Moment hierarchy for a compass-type model on the J₁–J₂ triangular lattice, K = (1, 0.8)

Spins 1/2 with Pauli matrices σ = (X, Y, Z) sit on the infinite J₁–J₂ triangular lattice. Its 2D cell has one site (A), and A(1,0) is A shifted by (1,0) cells. Each cell's six bonds form two symmetry classes:
class 1, K₁ = 1: x-bond A–A(1,0); y-bond A–A(0,1); z-bond A–A(1,−1) (first neighbours, making a connected net)
class 2, K₂ = 0.8: x-bond A–A(2,−1); y-bond A–A(1,1); z-bond A–A(1,−2) (second neighbours, making separate nets)
H = Σ K σᵞᵢσᵞⱼ counts each bond once. Here γ is the bond's own axis. Bound the ground-state energy per site, e.

Bounds and proved ranges are rounded outwards (lower ends down, upper ends up). Gaps and percentages come from the printed numbers.

Let k₁, k₂ be the means of ⟨σᵞσᵞ⟩ over each class. Then e = 3k₁ + 2.4 k₂. A symmetry that permutes the bonds' axes permutes X, Y and Z with them, by a rotation that includes time reversal if the permutation is odd. Squares give a first bound. Products are symmetrized, so that anticommuting strings cancel, and a string outside H is bounded by ±1.
Call A site 0 and A(1,0), A(−1,0), A(0,1), A(0,−1), A(1,−1), A(−1,1), A(2,−1), A(−2,1), A(1,1), A(−1,−1), A(1,−2), A(−1,2) sites 1 to 12, with T₁ = X₀X₁+X₀X₂+Y₀Y₃+Y₀Y₄+Z₀Z₅+Z₀Z₆ and T₂ = X₀X₇+X₀X₈+Y₀Y₉+Y₀Y₁₀+Z₀Z₁₁+Z₀Z₁₂. For V = 6.2 + T₁ + 0.8 T₂,
  0 ≤ V² = 38.44 + 12.4 T₁ + 9.92 T₂ + T₁² + 1.6 T₁T₂ + 0.64 T₂².
On average T₁ = 6k₁, T₂ = 6k₂, T₁² ≤ 12, T₁T₂ ≤ 12 and T₂² ≤ 12, so 74.4 k₁ + 59.52 k₂ ≥ −77.32.
Multiplying by 0.04032 gives e ≥ −3.11755 + R, with the remainder R = 0.0002 k₁ + 0.00016 k₂ (rounded away from zero). Since k₁ ≥ −1 and k₂ ≥ −1, R ≥ −0.00036. So e ≥ −3.1180.

Any state bounds e from above. These repeat a unit along the given cell vectors, perhaps with commuting or disjoint gates on top, so that interval arithmetic can evaluate them on the infinite lattice.
optimized unit | repeated by | e ≤
two unentangled spins | (1,0) (1,−2) | −1.8 + 10⁻⁶
two spins with 12 commuting gates exp(−iθSᶻSᶻ), one a bond, in local axes | (1,0) (1,−2) | −2.0094
one 16-site cluster | (4,−4) (3,1) | −1.9388
one 16-site cluster joined by three 4-site gates | (4,−4) (2,2) | −1.9786

The matrix ⟨P†Q⟩ over any list of operators is positive semidefinite in every state. A ground state averaged over symmetries keeps its energy, so entries can be equated under translations and 6 point operations, and many vanish or coincide by spin symmetries and time reversal. Optimizing over the remaining entries, or moments, is a semidefinite program, whose dual certificate is verified in interval arithmetic. The list is centred on A, with 1 included, and reach is the sum of an operator's sites' distances from the centre, in bonds. For example, with A, A(1,0), A(0,1), A(1,−1) as sites 0 to 3, the matrix's real part includes
P \ Q | X₀ | X₁ | iY₀Z₃ | iZ₀Y₂
X₀ | 1 | k₁ | −k₁ | k₁
X₁ | k₁ | 1 | 0 | 0
iY₀Z₃ | −k₁ | 0 | 1 | 0
iZ₀Y₂ | k₁ | 0 | 0 | 1

rung | operators added (how many) | moments | e ≥ | relative gap to −2.0094 | uncertified k₁, k₂ | seconds
1 | X, Y, Z to reach 1 (39); H's own bond strings to reach 1 (12) | 21 | −3.1177 | 55% | −0.58, −0.58 | <0.1
2 | X, Y, Z to reach 4 (471); H's own bond strings to reach 2 (42) | 363 | −3.1177 | 55% | −0.58, −0.58 | 0.7
3 | other Pauli strings on bonds to reach 2 (336) | 1348 | −2.1364 | 6.3% | −0.40, −0.39 | 3
4 | X, Y, Z to reach 5 (723); H's own bond strings to reach 5 (324) | 2945 | −2.1323 | 6.1% | −0.40, −0.39 | 30

Starting from rung 3's −2.1364, each group of operators is either dropped or extended by one shell, and the extensions' gains were used to choose rung 4:
operators | e ≥ if dropped | next reach (how many) | moments | e ≥ if extended
X, Y, Z | −2.3871 | 5 (723) | 1513 | −2.1323
H's own bond strings | −2.1364 | 3 (114) | 1735 | −2.1364
other Pauli strings on bonds | −3.1177 | not run | – | –
Dropping other Pauli strings on bonds costs most, 0.9813 or 773% of that rung's gap. Of the extensions that were run, that of X, Y, Z gains most, 0.0041 or 3.2% of that rung's gap.

Rung 4 raises the −3.1180 worked out above to −2.1323, with a separate certificate that isn't printed. So −2.1323 ≤ e ≤ −2.0094, which is 0.2094 to 0.3323 below the unentangled state's −1.8. Diagonalizing 16 sites with periods (4,−4) (3,1) gives an uncertified −2.0518. Minimizing and maximizing a mean under rung 3 and e ≤ −2.0094 bounds it too.
symmetry-averaged mean | rung 4, uncertified | best trial state | proved range
k₁ | −0.400 | −0.378 | −0.449 to −0.312
k₂ | −0.388 | −0.365 | −0.448 to −0.276

At other values of K₂, rung 3 and a state with commuting gates, its repeating unit and angles chosen afresh for each row, give these bounds, beside the rung's uncertified means:
K₂ | e ≥ | e ≤ | relative gap | k₁ | k₂
0.2 | −1.5132 | −1.3976 | 8.3% | −0.45 | −0.26
0.4 | −1.6955 | −1.5885 | 6.7% | −0.43 | −0.34
0.6 | −1.9081 | −1.7942 | 6.3% | −0.41 | −0.37
1 | −2.3745 | −2.2312 | 6.4% | −0.39 | −0.40
1.2 | −2.6193 | −2.4576 | 6.6% | −0.38 | −0.41
1.6 | −3.1224 | −2.9201 | 6.9% | −0.36 | −0.43